A Coulomb centre in an anisotropic trap

A particle in three dimensions has H = p₁² + p₂² + 4p₃² − 1/r + 4z², with ħ = 1 and momenta p₁, p₂, p₃ along x, y, z. Enclose its lowest energy E₀.

Bounds are rounded outwards (lower ones down, upper ones up). Gaps and percentages come from the rounded numbers as printed.

Split the coefficient of pᵢ² as sᵢ² + tᵢ². Expanding Σ‖(sᵢ∂ᵢ + κxᵢ/r)ψ‖² ≥ 0 gives Σsᵢ²pᵢ² ≥ (κ/r)Σsᵢ(1 − xᵢ²/r²) − κ², and the last sum is at least that of the two smallest sᵢ, so κ can be set to cancel the Coulomb term. The rest of each kinetic term goes to the trap, as t²p² + w²x² ≥ tw.

All of the kinetic energy: s = (1, 1, 2) needs κ = 1/(1 + 1) = 1/2, so E₀ ≥ −1/4 = −0.25.

One share for all axes: s = (3/5, 3/5, 6/5) leaves t = (4/5, 4/5, 8/5), and needs κ = 1/(3/5 + 3/5) = 5/6, so E₀ ≥ −25/36 + 16/5 = 451/180 > 2.50.

A share for each axis: s = (1, 1, 14/25) leaves t = (0, 0, 48/25), and needs κ = 1/(14/25 + 1) = 25/39, so E₀ ≥ −625/1521 + 96/25 > 3.42.

A radial state sees the averages over the axes, 2(−∇² + V) with V = 2r²/3 − 1/(2r); call the bracket's lowest level ε. The state ψ = e^(−a²r²/2) has ⟨rⁿ⁺²⟩/⟨rⁿ⟩ = (n + 3)/(2a²) and ⟨r⟩ = 2/(√π·a), and kinetic energy 3a²/2. So ⟨−∇² + V⟩ = 3a²/2 + 1/a² − a/√π, which has a minimum near a = 0.955, and a = 11/12 gives ε ≤ 121/96 + 144/121 − 11/(12√π) < 1.94. Hence, from the unrounded value, E₀ ≤ 2ε ≤ 28465/5808 − 11/(6√π) < 3.87.

So 3.42 ≤ E₀ ≤ 3.87, a gap of 19% of the kinetic energy (2.33). Numerically (uncertified) E₀ ≈ 3.527. On the same scale the lower bounds −0.25, 2.50 and 3.42 miss it by 162%, 44% and 4.6%, and the upper by 15%.